Lower bounds from spin-reflection positivity for an 11-site piece of the square lattice in the Hubbard model

The sites, with one orbital each, lie on a square grid:

 1   2   3   4
 5   6   7   8
     9  10
    11

The 14 nearest-neighbour bonds are 1–2–3–4, 5–6–7–8, 9–10, 1–5, 2–6, 3–7, 4–8, 6–9, 7–10 and 9–11. The Hamiltonian is H = −t Σ hᵢⱼ + U Σ nᵢ↑nᵢ↓, where hᵢⱼ = Σσ (c†ᵢσ cⱼσ + h.c.) hops along a bond. Here t = 1 and U = 8, so energies are in units of t.

E(M) is the lowest energy of this finite lattice model with 11 electrons and Sᶻ = M, that is, with total spin at least M. We certify these energies and the spin gap.

Bounds are rounded outwards (lower ones down, upper ones up), unless marked ≈. Differences and percentages come from the printed numbers, and errors marked < are rounded up.

Sites 1, 3, 6, 8, 10 and 11 form one sublattice, against five in the other, and we start from half the difference, M = 1/2. Exchange particles and holes for the down spins, with a sign on one sublattice. A state becomes a 462×462 matrix W, indexed by the occupations a of six up electrons and b of six down holes. H acts as L(W) = TW + WT + D∘W, where T is the spinless hopping, ∘ multiplies entries, and D(a, b) = 48 − 8a·b. The cross term is minus a Gram matrix.

Replacing a Hermitian W by |W| can't raise that term and changes no other, so some lowest state has W₀ ⪰ 0 (Lieb). If W ≻ 0 and L(W) ⪰ eW, then E(1/2) tr(W₀W) = tr(W₀L(W)) ≥ e tr(W₀W). This matrix form of Barta's bound needs only 462×462 factorizations for 213,444 amplitudes. The one-electron levels are ±2.869, ±1.694, ±1.555, ±0.555, ±0.413 and 0. W = 1 has L(W) = 2T, so the lowest six give e ≈ 2×(−7.086) = −14.172. The best determinant found gives −3.34670 and a converged Lanczos vector −4.11139. Errors below are measured from the latter, as shares of the correlation energy between the two, 0.76469.

The matrix exp(−βT) is a projected spin-density-wave state, and multiplying its entries by exp(−gD), a Gutzwiller factor, keeps it positive. With tr W² = 1 and δ = 10⁻⁷ added to the diagonal, the largest e and the Rayleigh quotient bracket E(1/2) (a dash is below −100):

β | g = 0 | g = 0.05 | g = 0.1 | g = 0.2 | g = 0.3
0.1 | [−9.4, −2.3] | [−10.8, −1.7] | [−11.8, −1.2] | [−13.1, −0.5] | [−13.7, −0.2]
0.2 | [−5.9, −3.46] | [−8.0, −2.9] | [−9.7, −2.2] | [−12.0, −1.1] | [−13.2, −0.5]
0.3 | [−17, −3.49] | [−5.9, −3.52] | [−8.0, −2.9] | [−11.0, −1.5] | [−12.7, −0.7]
0.5 | [−67, −2.0] | [−12.4, −3.61] | [−5.6, −3.66] | [−9.4, −2.3] | [−11.8, −1.1]
1 | [–, 2.1] | [−35, −1.8] | [−10.5, −3.59] | [−7.6, −3.14] | [−10.4, −1.7]
2 | [–, 5.4] | [−54, 0.5] | [−21, −2.4] | [−9.9, −3.29] | [−10.7, −1.9]

The best lower bound here, at β = 0.5 and g = 0.1, errs by 195%, and the best upper bound, at the same point, by 59%. Lanczos vectors grown from W = 1 needn't be positive, so δ is tuned for their lower bounds.

steps | least eigenvalue of W | δ | E(1/2) ≥ | error | E(1/2) ≤ | error
4 | −8×10⁻⁴ | 0.03 | −6.10 | 260% | −3.643 | 61%
8 | −0.007 | 0.03 | −6.22 | 276% | −3.962 | 20%
12 | −0.003 | 0.03 | −7.71 | 471% | −4.055 | 7.4%
16 | −3×10⁻⁴ | 0.01 | −6.96 | 373% | −4.089 | 2.9%
24 | −5×10⁻⁴ | 0.003 | −6.33 | 290% | −4.1081 | 0.43%
32 | 2×10⁻⁴ | 3×10⁻⁴ | −4.77 | 86% | −4.11126 | 0.017%
48 | 4×10⁻⁴ | 10⁻⁵ | −4.137 | 3.3% | −4.11139 | <0.002%

After 157 Lanczos steps, W's eigenvalues begin 0.526, 0.233, 0.221, 0.209 and 0.205. With δ = 10⁻⁹ it proves −4.11141 ≤ E(1/2) ≤ −4.11139, in 2.5 s. Other sectors go the same way.

M | size of W | free electrons | E(M) ≥ | E(M) ≤ | E(M) − E(M − 1)
1/2 | 462 | −14.172 | −4.1115 | −4.1113 | –
3/2 | 330 | −13.346 | −3.8330 | −3.8329 | [0.2783, 0.2786]
5/2 | 165 | −12.236 | −3.3316 | −3.3315 | [0.5013, 0.5015]
7/2 | 55 | −9.126 | −2.5705 | −2.5704 | [0.7610, 0.7612]
9/2 | 11 | −5.738 | −1.5614 | −1.5613 | [1.0090, 1.0092]
11/2 | 1 | 0.000 | 0.0000 | 0.0000 | [1.5613, 1.5614]

So the ground state is a doublet, and the lowest state of higher spin is 0.2783 to 0.2786 above it, against 0.826 for free electrons.